Densest packings on the hyperkagome lattice that avoid given separations

The infinite hyperkagome lattice has sites (1,−1,−1), (2,0,−1), (−1,1,−1), (1,0,0), (0,1,0), (−1,2,0), (−1,−1,1), (0,0,1), (2,2,1), (0,−1,2), (2,1,2), (1,2,2), repeated with periods (4,0,0), (0,4,0) and (0,0,4), with metric R² = x² + y² + z². Each site has an occupation n = 0 or 1. Pairs fall into symmetry classes, and no two particles may form a pair of an excluded class.

class | R² | example | pairs per site
2 | 6 | (2,0,−1) to (0,1,0) | 2
2′ | 6 | (1,0,0) to (−1,−1,1) | 1
2″ | 6 | (0,1,0) to (2,2,1) | 1
2‴ | 6 | (1,0,0) to (2,2,1) | 1
3″ | 8 | (0,0,1) to (2,2,1) | 1
4 | 10 | (−3,0,0) to (0,0,1) | 2

Bound the greatest density θ of this hard-core gas, over all configurations, when the excluded classes are {2, 2′, 2″}, {2, 2′, 2″, 2‴}, {2, 2′, 2″, 2‴, 3″} or {2, 2′, 2″, 2‴, 3″, 4}.

An inequality that holds in every state of a small cluster can be averaged over all the cluster's symmetry images. That makes it a linear constraint on θ = ⟨n⟩ in any configuration, periodic or not. Below, a, b, c, … are the values on a cluster's sites, in order, and brackets give the classes of their pairs.

Excluding {2, 2′, 2″}.
On the pair a (2,0,−1), b (0,1,0) [excluded], ⟨(1−a)(1−b)⟩ = 1 − 2θ ≥ 0. Hence θ ≤ 1/2.
On the equilateral triangle a (1,0,0), b (3,−1,1), c (2,1,2) [all pairs excluded], only one particle fits, so 1 − 3θ ≥ 0. Hence θ ≤ 1/3.
With particles only at (0,1,0), (0,0,1), (2,1,2), (0,3,2), with periods (4,0,0), (0,4,0), (0,0,4) (12-site cell, space group C2), θ = 1/3 is attained.

Excluding {2, 2′, 2″, 2‴}. The bound θ ≤ 1/3 still holds.
With particles only where z ≡ 0 mod 3 (36-site cell, space group P4₃2₁2), θ = 1/3 is attained.

Excluding {2, 2′, 2″, 2‴, 3″}.
On a (−1,1,−1), b (1,0,0), c (0,1,0), d (0,0,1), e (2,2,1), f (3,3,1), g (2,1,2), k (1,2,2), add these lines, whose means follow the arrows:
  −(b + d + g + k) → −4θ
  bd + gk − (ac + ef) → 0, in a further class 1, with R² = 2
Over 36 allowed states the least sum is −1, so 1 − 4θ ≥ 0. Hence θ ≤ 1/4.
With particles only at (2,1,2), (2,0,3), (3,1,3), with periods (4,0,0), (0,4,0), (0,0,4) (12-site cell, space group R3), θ = 1/4 is attained.

Excluding {2, 2′, 2″, 2‴, 3″, 4}.
On a cluster of 19 sites, optimized weights (not listed), checked on all 720 allowed states, give 22 − 103θ ≥ 0. Hence θ ≤ 22/103.
With particles only at (1,2,−2), (0,3,−2), (1,3,−1), (3,6,0), (0,9,0), (0,0,1), (−2,2,1), (2,0,3), (−5,1,3), with periods (4,0,4), (0,4,4), (4,4,−8) (48-site cell, space group R32), θ = 3/16, which is 43/1648 short.

excluded classes | sites in the largest cluster that the bound uses | upper bound | packing's density | gap relative to that density
{2, 2′, 2″} | 3 | 1/3 | 1/3 | 0
{2, 2′, 2″, 2‴} | 3 | 1/3 | 1/3 | 0
{2, 2′, 2″, 2‴, 3″} | 8 | 1/4 | 1/4 | 0
{2, 2′, 2″, 2‴, 3″, 4} | 19 | 22/103 | 3/16 | 14%